Two qubits with YY coupling, and one mode with tilted coupling

With Pauli matrices X, Y, Z and an untruncated oscillator a, in units of a's quantum,
H = 0.5(Z₁ + Z₂) + 0.5Y₁Y₂ + a†a + (0.6X₁ + 0.3Z₁)(a + a†).
Bound the ground energy E from below, by sums of squares and by constraints on the ground state's moments.

Bounds are rounded outwards (lower ones down, upper ones up). Gaps and percentages come from the printed numbers, unless stated otherwise.

H is real. A Ritz state with up to 8 quanta gives E ≤ −1.39568341, which is S ≈ 0.278 below the uncoupled level at −1.118. Dropping the square A†A with A = 0.6X₁ + 0.3Z₁ + a leaves −0.45 + 0.5(Z₁ + Z₂) + 0.5Y₁Y₂, so E ≥ −1.5681, a gap of 0.62 S.

Any other squares A†A may be dropped too, if what remains acts on the qubits alone. Letting A combine a, a† and qubit operators of the same symmetry gives −1.4140, closing 89% of that gap. Further terms in A, the best pair first, with the runners-up in brackets:
X₁a and X₁a†: −1.3972, 99% closed (in their place, the pair with X₁Z₂a would reach about −1.3974 and that with Z₂a −1.4041).
Z₂a and Z₂a†: −1.39625, 99.7% closed (in their place, the pair with X₁Z₂a would reach about −1.39625 and that with Y₁Y₂a −1.39694).

Pruned and rounded, such a certificate is H = R + Σ Qᵢⱼvᵢ†vⱼ, with Q positive semidefinite and given by its lower triangle:
v = (X₁, iY₁, Z₁, iY₂, iZ₁Y₂, a, a†, Z₂a, Z₂a†),
Q = [0.423; −0.129, 0.104; 0.159, 0, 0.101; 0.156, 0, 0.097, 0.097; 0.246, −0.038, 0.123, 0.121, 0.169; 0.3, −0.046, 0.15, 0.147, 0.203, 0.25; 0.3, −0.046, 0.15, 0.147, 0.203, 0.248, 0.25; −0.252, 0, −0.157, −0.153, −0.195, −0.237, −0.237, 0.25; 0.252, 0, 0.157, 0.153, 0.195, 0.237, 0.237, −0.248, 0.25].
Expanding reproduces H's terms with oscillators, for example:
X₁a: 0.3 + 0.3 = 0.6
Z₁a: 0.15 + 0.15 = 0.3
a†a: 0.25 + 0.25 + 0.25 + 0.25 = 1
iY₁a: 0.046 − 0.046 = 0
X₂a: −0.153 + 0.153 = 0
iY₂a: −0.147 + 0.147 = 0
X₁Z₂a: −0.252 + 0.252 = 0
Z₁X₂a: −0.195 + 0.195 = 0
iZ₁Y₂a: −0.203 + 0.203 = 0
Z₁Z₂a: −0.157 + 0.157 = 0
What remains is R = −1.394 + 0.026Z₂ + 0.008Y₁Y₂, whose lowest eigenvalue gives E ≥ −1.422. This short version closes 85% of the first gap.

Allowing every A that is linear in the oscillator is the same as minimizing ⟨H⟩ over moments of degree 2 with all ⟨A†A⟩ ≥ 0, and gives −1.39620. An eigenstate also has ⟨[H, O]⟩ = 0, which that optimum violates. Of the most violated cases, these four gain most, with shares from unrounded bounds:
[H, X₂a] = −0.6X₁X₂ − 0.3Z₁X₂ − X₂a + iY₂a − iY₁Z₂a has the mean 0.017. Imposed alone, it closes 41% of what is left.
[H, Z₁X₂a] = −0.3X₂ − 0.6iY₁X₂ − Z₁X₂a + iZ₁Y₂a − 1.2i(Y₁X₂a² + Y₁X₂a†a) has the mean 0.024. Imposed alone, it closes 36% of what is left.
[H, Z₂a²] = −1.2X₁Z₂a − 0.6Z₁Z₂a − 2Z₂a² + iY₁X₂a² has the mean −0.030. Imposed alone, it closes 32% of what is left.
[H, iY₂a] = −0.6iX₁Y₂ − 0.3iZ₁Y₂ + X₂a − iY₂a has the mean −0.017. Imposed alone, it closes 26% of what is left.
A ground state has ⟨O†[H, O]⟩ ≥ 0 as well, since O cannot lower its energy. One case limits the fourth moment:
O = a²: ⟨1.2X₁a†²a + 0.6Z₁a†²a + 2a†²a²⟩ ≤ 0.

In the table O runs over the products whose commutator fits the degree, and ⟨Oᵢ†[H, Oⱼ]⟩ is a positive matrix.
constraints | moments | lower bound | gap/S | time
degree 2: squares | 51 | −1.39620 | 0.0019 | 20 ms
and [H, O] | 51 | −1.395696 | 4.5e-5 | 20 ms
and O†[H, O] | 51 | −1.3956907 | 2.6e-5 | 50 ms
degree 4: squares alone | 125 | −1.39620 | 0.0019 | 60 ms
and O†[H, O] for O = a² | 125 | −1.3956898 | 2.3e-5 | 50 ms
and [H, O] | 125 | −1.39568378 | 1.3e-6 | 60 ms
and O†[H, O] | 125 | −1.39568343* | 7.2e-8 | 0.2 s
*Proved, but the solver was too inaccurate to tell whether these constraints give more.
Squares of degree 4 alone gain nothing, as their quartic terms cannot cancel. The solver's residuals are bounded with the ground state's ‖aᵏψ‖ ≤ 0.9ᵏ, which follows from taking those powers for O. Maximizing ⟨H⟩ under the last row's constraints gives E ≤ −1.3956834 with no trial state.

With ⟨H⟩ held below the Ritz bound, the sixth row encloses these moments of the equal mixture of ground states:
moment | first row's optimum (uncertified) | proved
⟨Z₁⟩ | −0.774 | [−0.7741, −0.7740]
⟨Z₂⟩ | −0.936 | [−0.9359, −0.9357]
⟨Y₁Y₂⟩ | −0.331 | [−0.3334, −0.3333]
⟨X₁a⟩ | −0.371 | [−0.3677, −0.3676]
⟨Z₁a⟩ | −0.328 | [−0.3285, −0.3284]
⟨a²⟩ | 0.321 | [0.3191, 0.3192]
⟨a†a⟩ | 0.266 | [0.2641, 0.2642]